Four neutrons in the 0g9/2 shell with pairing and a hexadecapole force: bounds on the lowest I = 4 level

Four neutrons occupy one j = 9/2 orbit, a finite basis of 10 states, as in the simplest model of ⁷²Ni on a ⁶⁸Ni core. In MeV,
H = −3 n₀ − 0.02 n₂ + 0.41 n₄ − 0.38 n₆ + 0.43 n₈,
where n_J counts the pairs of angular momentum J = 0, 2, …, 8. The pair energies are those of a hexadecapole–hexadecapole attraction, rounded, with a further 2 MeV of attraction for J = 0. Bound E, the lowest of the three levels with total spin I = 4.

Bounds are rounded outwards (lower ones down, upper ones up). Gaps and percentages come from the printed numbers.

⟨H⟩ depends only on the mean n_J ≥ 0, so minimizing it under any conditions that every state obeys bounds E from below. There are 4·3/2 = 6 pairs, so E ≥ 6·(−3) = −18. Written as a sum over pairs, I² fixes X = 6 n₂ + 20 n₄ + 42 n₆ + 72 n₈ at I(I + 1) + 4·2·j(j + 1) = 20 + 198 = 218. These sum rules give −7.62, at n₀ = 107/36 and n₈ = 109/36.

The square of the rank-k multipole operator (k = 2, …, 9) can't be negative. Recoupled into pairs, it is G_k = 4 + 2 Σ R_k(J) n_J ≥ 0, with R_k(J) = −10{9/2 9/2 J; 9/2 9/2 k} (a 6j symbol). With v particles unpaired (the seniority), the quasi-spin Casimir gives n₀ = (4 − v)(8 − v)/20. The levels divide into 1 with v = 2 and 2 with v = 4, so n₀ ≤ 3/5.

Of these 9 inequalities the minimum violates five. Each step imposes the violated one that raises the bound most. Only the closest runners-up are named.
1. Imposing n₀ ≤ 3/5 gives E ≥ −3.77, at n₀ = 3/5, n₂ = 11/45 and n₆ = 232/45. In its place, G₅ (which was −3.4) would give −5.21, G₇ (which was −2.1) would give −5.63 and G₃ (which was −4.9) would give −5.91.
Now all 9 hold. The linear program's multipliers give a certificate, in which no term after the first is negative in this sector. Using Σ n_J = 6,
H = −3.764 + 0.57 n₄ + 1.11 n₈ + 3.04 (3/5 − n₀) − 0.01 (X − 218) ≥ −3.764.
Leaving out one group at a time, the linear program falls to −4.75 without seniority, and can spare the even-rank G_k or the odd-rank G_k.

Trial states in this sector bound E from above. The one of seniority 2, with n_J ≈ 0.60, 0.68, 1.04, 2.40, 1.28, gives E ≤ −1.74. One of greatest G₂, with n_J ≈ 0, 2.06, 1.00, 0.87, 2.07, gives E ≤ 0.94. The best I = 4 vector in 13 determinants (6 ms), with n_J ≈ 0.52, 0.77, 0.59, 3.16, 0.96, gives E ≤ −2.12. The best vector's excess of 1.65 MeV over −3.77 comes from the certificate's terms (multiplier times value in the unrounded state), led by 1.11·0.957 for n₈ (64%), 0.57·0.595 for n₄ (21%) and 3.04·0.0797 for (3/5 − n₀) (15%).

For O of the form a†a†a† (T1) or a†a†a (T2), the three-body terms of O†O + OO† ≥ 0 cancel, which leaves 22 matrix conditions on the n_J, of size ≤ 5. Step 1 violates ten, above all T2 at rank 7/2. That one implies 101 n₀ + 245 n₂ + 118 n₄ − 59 n₆ + 23 n₈ ≥ 0, where step 1 has −184, and this cut alone gives −3.16. With all 22, a minimum (uncertified) has n_J ≈ 0.60, 0.58, 0.27, 3.96, 0.59.
conditions | E ≥ | gap | time
sum rules | −7.62 | 219% | <1 ms
linear program | −3.77 | 66% | <1 ms
+ T1 | −3.30 | 47% | 20 ms
+ T2 | −2.96 | 33% | 20 ms
Gaps to the upper bound are shares of the 2.51 MeV of binding below 0.39, the mean energy of all states. So −2.96 ≤ E ≤ −2.12 MeV, with the lower bound from the T2 row, whose own certificate isn't printed.

Adding ⟨H⟩ ≤ −2.12 and extremizing each n_J encloses its mean in the true lowest state.
J | linear program | + T1, T2
0 | 0.14 to 0.60 | 0.34 to 0.60
2 | 0.00 to 1.48 | 0.37 to 1.20
4 | 0.00 to 1.43 | 0.19 to 1.07
6 | 2.44 to 5.16 | 2.58 to 4.05
8 | 0.00 to 1.49 | 0.43 to 1.35
An average state has n₀ = 2/15, so the lowest one has at least 2.5 times as many J = 0 pairs.